One electron on the bare nuclei of C₃H₆OS (SMILES OC1(S)CC1)

The 11 nuclei of C₃H₆OS are fixed by this idealized Z-matrix, in bohr and degrees:
O1
C2 O1 2.7
S3 C2 3.25 O1 114
C4 C2 2.85 O1 115 S3 145
C5 C4 2.85 C2 60 O1 105
H6 O1 1.85 C2 109 S3 −45
H7 S3 2.55 C2 97 O1 −65
H8 C4 2.05 C2 119 C5 105
H9 C4 2.05 C2 118 C5 −110
H10 C5 2.05 C2 119 C4 −105
H11 C5 2.05 C2 118 C4 110
One nonrelativistic electron in ℝ³ has H = −½Δ − Σ Zᵢ/rᵢ in atomic units. We enclose the deepest levels of this ion, C₃H₆OS⁴⁷⁺.

Bounds are rounded outwards (lower ones down, upper ones up). Percentages come from the printed numbers.

Near a nucleus Z, the other 10 attract by Φ + U₁ + U₂ + …, where the multipole Uₗ has the angular mean square (Mₗrˡ)²/(2l+1), so M₁ is the field. Its 1s level should be near e = −Z²/2 − Φ. Distances are shown rounded, but all sums use them unrounded.
S3: Φ = 8/4.999 + 6/3.25 + 6/5.30 + 6/5.35 + 1/5.09 + 1/2.55 + 1/5.59 + 1/6.96 + 1/5.67 + 1/7.03 ≈ 6.930, so e ≈ −134.930. The fields, 0.57 from C2, 0.32 from O1, 0.21 from C4, 0.21 from C5 and 6 more, combine to M₁ = 1.32; M₂ = 0.253 and M₃ = 0.073.

Cutting space into disjoint balls and their exterior, with Neumann conditions, lowers every level. For a nucleus alone in a ball of radius d, the slopes of hydrogen's regular s and p solutions at Zd give floors, in units of Z²: S (d = 0.9) has its first two levels above −0.501×256 and −0.127×256; O (d = 0.6) has no level under −0.509×64; C (d = 0.7) has no level under −0.522×36; H (d = 0.5) has no level under −3.056. In O1's ball the others attract by at most Σ Z/(distance − 0.6) ≈ 6/2.1 + 16/4.40 + 6/4.08 + 6/4.07 + 1/1.25 + 1/4.78 + 1/5.85 + 1/4.40 + 1/5.84 + 1/4.38, which rounds up to 11.3. The exterior's potential is harmonic, so it is lowest on some ball's surface. For each ball, here are that attraction, the floors under its first two levels, and the floor under the potential on its surface.
ball | others | first | second | surface
O1 | 11.3 | −43.9 | – | −24.7
C2 | 17.6 | −36.4 | – | −26.2
S3 | 8.9 | −137.2 | −41.5 | −26.7
C4, C5 | 13.5 | −32.3 | – | −22.1
H6 (the worst H) | 14.4 | −17.5 | – | −16.4
So at most one level lies under ρ = −43.9, set by O1's first level, and the ground energy is at least −137.2, against −1152 for the united atom. The balls tried give no ρ a full hartree above the 1s levels of C and O, so those aren't enclosed.

With that count, Temple's lower bound lies about σ²/(−43.9 − e) under the energy of a trial function with variance σ². A plain 1s has σ² ≈ M₁²/Z² + 9M₂²/2Z⁴ + 45M₃²/Z⁶. The factor 1 + Σ Uₗ(1/(lZ²) + r/((l+1)Z)), over l ≤ L, cancels those multipoles and gains about 9M₁²/4Z⁴ + 15M₂²/2Z⁶ + 525M₃²/8Z⁸.
S3: σ² ≈ 1.32²/256 + 0.253²/14564 + 0.073²/372827 ≈ 0.0068, and with every remainder bounded it is at most 0.0068, costing 0.0068/91.0 = 7.5×10⁻⁵. Polarizing gains 6.0×10⁻⁵ + 2.9×10⁻⁸ + 8.1×10⁻¹¹, and leaves σ² ≤ 4.9×10⁻⁶, 4.2×10⁻⁸, 2.6×10⁻⁸ for L = 1, 2, 3.

Temple's and Ritz's bounds take 90 ms of interval arithmetic. The table has the level's enclosure without polarization, its widths before rounding as L grows, and the best enclosure.
level | near | L=0 | widths at L=1, 2, 3 | best | width/Φ
1 | S3 | [−134.929798, −134.929722] | 5×10⁻⁸, 4×10⁻¹⁰, 3×10⁻¹⁰ | [−134.929782434, −134.929782432] | 3×10⁻⁸%

To more digits S3's e is in [−134.9297230, −134.9297229], so level 1 lies between 5.94×10⁻⁵ and 5.96×10⁻⁵ below it. The balls' −137.2 was 1.7% too low.